Levels of the one-dimensional well 1/(1 + x²)⁴, from integrals of the potential

On the whole line, H = −d²/dx² − g v(x), with v = 1/(1 + x²)⁴. Write its levels as −κ², with κ₁ > κ₂ > …. Bound κ₁ for g = 1, 3, 8.3, 15, 30 and 80, using only integrals of v and its derivatives. Relative errors are in brackets.

Bounds are rounded outwards (lower ones down, upper ones up). Percentages come from the printed numbers.

The Faddeev–Zakharov trace identities say that Σκ = I₁ + m₀, Σκ³ = I₃ − 3m₂, Σκ⁵ = I₅ + 5m₄ and Σκ⁷ = I₇ − 7m₆. The I are the Korteweg–de Vries integrals below, and mₙ = −∫₀^∞ kⁿ ln|t(k)| dk/π, where t is the transmission amplitude. Since |t| ≤ 1, the mₙ are moments of a positive measure, and dropping them gives bounds that alternate in direction.

Here v′ = −8x/(1 + x²)⁵ and v″ = 8(1 + 3x)(3x − 1)/(1 + x²)⁶. Over the whole line, and enclosed in interval arithmetic,
∫v = 5π/16 ≈ 0.98174770
∫v² = 429π/2048 ≈ 0.65807776
∫v³ = 88179π/524288 ≈ 0.52837848
∫v⁴ = 9694845π/67108864 ≈ 0.45384845
∫v′² = 715π/1024 ≈ 2.19359253
∫vv′² = 52003π/131072 ≈ 1.2464313
∫v″² = 16575π/2048 ≈ 25.4257316

I₁ = (1/4)∫gv ≈ 0.24543693g
I₃ = (3/16)∫g²v² ≈ 0.12338958g²
I₅ = (5/32)∫(g³v³ − g²v′²/2) ≈ 0.082559138g³ − 0.17137442g²
I₇ = (35/256)∫(g⁴v⁴ − 2g³vv′² + g²v″²/5) ≈ 0.062049593g⁴ − 0.34082106g³ + 0.69523485g²

For g ≤ 8.3 there is exactly one level: I₁ > 0 requires one, a wall at x = 0 removes at most one, and a validated node count finds none on either side of it. So κ₁ lies above I₁ and I₅^(1/5) (if I₅ > 0), and below I₃^(1/3) and I₇^(1/7). Cauchy–Schwarz does better: m₂² ≤ m₀m₄ raises the lower bound, and m₄² ≤ m₂m₆ lowers the upper one. Errors are measured from the middle of the node count's interval.
- g = 1: the four integrals are about 0.245437, 0.123390, −0.0888153 and 0.416463. So κ₁ is above 0.245 (40%), and below 0.498 (22%) and 0.883 (116%). Cauchy–Schwarz leaves 0.301 (26%) to 0.463 (13%), and node counting gives 0.4090 < κ₁ < 0.4091.
- g = 3: the four integrals are about 0.736311, 1.11051, 0.686727 and 2.08096. So κ₁ is above 0.736 (26%) and 0.927 (6.6%), and below 1.036 (4.4%) and 1.111 (12%). Cauchy–Schwarz leaves 0.959 (3.3%) to 1.006 (1.4%), and node counting gives 0.9920 < κ₁ < 0.9921.
- g = 8.3: the four integrals are about 2.037127, 8.500308, 35.40026 and 147.4946. So κ₁ is above 2.0371 (0.18%) and 2.040803 (0.0015%), and below 2.040853 (0.00091%) and 2.040917 (0.0040%). Cauchy–Schwarz leaves 2.040804 (0.0015%) to 2.0408380 (0.00017%), and node counting gives 2.040834 < κ₁ < 2.040835.

With any number of levels, κ₁³ ≤ I₃, κ₁⁷ ≤ I₇ and κ₁² ≥ I₅/I₃. If κ₁³ has to exceed I₃/2, then κ₁⁵ + (I₃ − κ₁³)^(5/3) ≥ I₅ is stronger.
- g = 15: the four integrals are about 3.68155, 27.7627, 240.078 and 2147.42. So κ₁ is below 3.028 (1.2%) and 2.99219 (0.016%), and above 2.940 (1.7%) and 2.9901 (0.054%). As I₁ exceeds the best upper bound, there are at least two levels. Node counting gives 2.991712 < κ₁ < 2.991713, and numerically κ ≈ 2.9917 and 0.94471, whose cubes make up 99% of I₃.
- g = 30: the four integrals are about 7.36311, 111.051, 2074.86 and 41683.7. So κ₁ is below 4.81 (5.5%) and 4.571 (0.23%), and above 4.32 (5.3%) and 4.5594 (0.026%). As I₁ exceeds the best upper bound, there are at least two levels. Node counting gives 4.56057 < κ₁ < 4.56058, and numerically κ ≈ 4.5606, 2.5223 and 0.44965, whose cubes make up 99.9% of I₃.
- g = 80: the four integrals are about 19.6350, 789.693, 41173.5 and 2371500. So κ₁ is below 9.25 (16%) and 8.15 (1.9%), and above 7.22 (9.7%). As I₁ exceeds twice the best upper bound, there are at least three levels. Node counting gives 7.994 < κ₁ < 7.995, and numerically κ ≈ 7.9947, 5.9690, 3.9118 and 1.8331, whose cubes make up all but at most 0.01% of I₃.